Delsarte–Yudin and Cohn–Woo three-point bounds for 58 particles on the sphere S⁴ with the Riesz repulsion 1/r⁵

N = 58 classical particles lie on the unit sphere in ℝ⁵, and r is the chord between two. The energy E sums 1/r⁵ over all 1653 pairs, and E₀ is its minimum.

Bounds are rounded outwards (lower ones down, upper ones up). The percentages that pairs and triples leave or close come from the printed bounds, and shares of the slack are rounded so that they add up.

With t = x·y = 1 − r²/2, a pair has f(t) = 1/(2 − 2t)^(5/2). The zonal polynomials of S⁴ are P₁ = t, P₂ = (5t² − 1)/4, P₃ = (7t³ − 3t)/4, P₄ = (21t⁴ − 14t² + 1)/8, P₅ = (33t⁵ − 30t³ + 5t)/8, P₆ = (429t⁶ − 495t⁴ + 135t² − 5)/64, … By the addition theorem, each structure factor S_k = 1 + (1/29) Σ_pairs P_k(t) is a sum of squares. For h = Σ c_k P_k,
E = 1682 c₀ − 29 h(1) + Σ_pairs (f − h) + 29 Σ_(k≥1) c_k S_k,
so E₀ ≥ 1682 c₀ − 29 h(1) if h ≤ f and c₁, c₂, … ≥ 0.

Where should h touch f? The uniform moments are ⟨t^j⟩ = 0, 1/5, 0, 3/35, 0, 1/21, 0, … If S₁ to S_m vanished, a particle's 57 partners would have Σ t^j = 58⟨t^j⟩ − 1 = −1, 53/5, −1, 139/35, −1, 37/21, −1, … up to j = m. Rule m, the Gauss or Radau quadrature for these sums, puts w partners at each root t of a polynomial. As f's derivatives are nonnegative, its Hermite interpolant there is an h ≤ f. Each has c_k ≥ 0, and proves E₀ ≥ 29 Σ w f. The last column is the rule's own 1 + Σ w P_(m+1)(t), which no real configuration can make negative. All entries are calculated from the unrounded t and w.
m | polynomial | t (w) | f(t) | lower bound | S_(m+1)
1 | 57t + 1 | −0.018 (57) | 0.1693 | 279 | −13
2 | (t + 1)(35t − 6) | −1 (9.2), 6/35 (47.8) | 0.03125, 0.2829 | 400 | −14
3 | 65t² + 5t − 12 | −0.470 (27.12), 0.393 (29.88) | 0.06749, 0.6156 | 586 | −5.1
4 | (t + 1)(42t² − 7t − 6) | −1 (2.56), −0.304 (31.06), 0.470 (23.38) | 0.03125, 0.09109, 0.8660 | 671.4 | −4.6
5 | 133t³ + 35t² − 47t − 5 | −0.694 (10.93), −0.102 (28.31), 0.533 (17.77) | 0.04732, 0.1388, 1.184 | 739.0 | −0.89
6 | (t + 1)(147t³ + 21t² − 49t − 3) | −1 (0.58), −0.624 (12.74), −0.060 (26.8), 0.542 (16.88) | 0.03125, 0.05257, 0.1527, 1.244 | 747.8 | 2.0
At m = 7, 42t⁴ + 105t³ + 7t² − 35t − 3 has a root outside (−1, 1). Rule 6 has S₈ = 4.6, S₉ = −1.2, S₁₀ = −0.23, S₁₁ = 1.1, S₁₂ = 1.7. Imposing S_k ≥ 0 up to k = 22 gives 750.3.

For an explicit h of degree 5, round the nodes to −0.7, −0.7, −0.1, −0.1, 0.5, 0.5 (doubled where h is tangent). Calculated unrounded and shown to 4 decimals, f's divided differences are
order 0: 0.0469, 0.0469, 0.1393, 0.1393, 1, 1
order 1: 0.069, 0.154, 0.3166, 1.4345, 5
order 2: 0.1416, 0.271, 1.8632, 5.9425
order 3: 0.2156, 1.3268, 6.7988
order 4: 0.926, 4.56
order 5: 3.0284
h = 0.0469 + 0.069(t + 0.7) + 0.1416(t + 0.7)² + 0.2156(t + 0.7)²(t + 0.1) + 0.926(t + 0.7)²(t + 0.1)² + 3.0284(t + 0.7)²(t + 0.1)²(t − 0.5)
= 0.1723 + 0.3521t + 0.3455t² + 1.6366t³ + 4.2572t⁴ + 3.0284t⁵
= 0.6063 + 1.7746 P₁ + 2.5469 P₂ + 2.5084 P₃ + 1.6218 P₄ + 0.7341 P₅.
Here f − h = (t + 0.7)²(t + 0.1)²(t − 0.5)² f⁽⁶⁾(ξ)/720 ≥ 0, h(1) = 9.792 and E₀ ≥ 735.

Could real particles follow rule 6? Call its shells A, B, C, D. The polynomials ℓ_a = Σ ℓ_ak P_k that are 1 on shell a and 0 on the others are −0.015 − 0.175 P₁ − 0.21 P₂ − 1.05 P₃, 0.2874 − 0.3466 P₁ + 1.6787 P₂ + 2.3126 P₃, 0.3816 − 0.5414 P₁ − 2.7134 P₂ − 1.7904 P₃, 0.346 + 1.063 P₁ + 1.2447 P₂ + 0.5277 P₃. Sums of their products would be uniform averages, so a pair in shell c, at t, would carry 58 Σ ℓ_ak ℓ_bk P_k(t)/n_k − ℓ_a(1)δ_bc − ℓ_b(1)δ_ac triangles with the other sides a and b, where n_k = 1, 5, 14, 30 counts harmonics. The table uses the unrounded t and ℓ, and takes each triangle on one of its sides.
ab on c | Gram determinant | count
AA on A | −4 | 0.609
AB on A | −2.639 | −1.652
AC on A | −1.124 | 1.959
AD on A | −0.21 | −1.336
BB on A | −1.559 | 4.732
BC on A | −0.469 | −6.681
BD on A | −0.007 | 16.337
CC on A | −0.015 | 29.353
CD on A | −0.232 | 2.168
DD on A | −1.174 | −0.284
BB on B | −0.656 | −0.736
BC on B | 0.17 | 4.849
BD on B | 0.349 | 7.408
CC on B | 0.598 | 13.825
CD on B | 0.354 | 8.428
DD on B | −0.344 | 0.305
CC on C | 0.989 | 10.361
CD on C | 0.703 | 8.232
DD on C | 0.374 | 4.6
DD on D | 0.437 | 8.363
The count is negative for AB on A, AD on A, BC on A, DD on A and BB on B. The count is positive, although a negative determinant forbids the triangle, for AA on A, AC on A, BB on A, BD on A, CC on A, CD on A and DD on B.

For three distinct particles x, y, z let u = x·y, v = x·z, p = y·z − uv and q = (1 − u²)(1 − v²). The zonal polynomials of the azimuths about x become Q₀ = 1, Q₁ = p, Q₂ = (4p² − q)/3, Q₃ = 2p³ − pq, Q₄ = (16p⁴ − 12p²q + q²)/5, Q₅ = (16p⁵ − 16p³q + 3pq²)/3, … Averaged over triples, M_k[i, j] = 56⟨u^i v^j Q_k⟩ + ⟨u^(i+j) (1 − u²)^k⟩ is positive semidefinite, by the same addition theorem, and the Gram determinant requires q ≥ p². A semidefinite program adds this up to total degree D, and interval arithmetic verifies its bound.
D | moments | nearest shells t (w) with w > 0.06, uncertified | lower bound | seconds
12 | 101 | …, −0.66 (7), −0.36 (8.1), −0.02 (22.9), 0.46 (0.2), 0.55 (16.4) | 750.4 | 1.6
14 | 146 | …, −0.36 (7.8), −0.03 (21.2), 0.11 (2.1), 0.55 (16), 0.59 (0.4) | 751.4 | 5.1
16 | 203 | …, −0.21 (9.1), 0.01 (17.7), 0.26 (0.8), 0.55 (15.7), 0.61 (0.4) | 753.0 | 30

The best of 1000 numerical descents has, numerically, 20 kinds of site, with t from −0.999 to 0.637. Its verified energy gives 753.0 ≤ E₀ ≤ 765.9. Pairs alone leave 2.0% of the upper bound. Triples close 0.6% of that at D = 12, 7.1% at D = 14 and 17.3% at D = 16, leaving 1.7%.

At D = 16 the gain over pairs (uncertified) falls to 94% without M₀, 37% without M₁, 60% without M₂, 49% without M₃, 87% without M₄ and 85% without M₅. It stays above 95% without q ≥ p². These tests don't cover the other constraints. S₁ to S₁₀ are 0, 0.00031, 0, 0.0011, 0, 0.018, 2.7, 2.7, 0.41, 0 in the relaxed optimum (where 0 means under 10⁻⁴) and 4.4×10⁻⁵, 0.00071, 0.0044, 0.0075, 0.032, 0.18, 2.7, 2.1, 0.33, 0.57 in the trial. On the trial, the certificate's slack comes from penalized triangles (43%), M₄ (12%), M₅ (12%), M₂ (11%), M₃ (11%) and smaller terms (11%). No pair's slack can exceed the gap, so interval bounds on it show that a ground state has every r ≥ 0.48.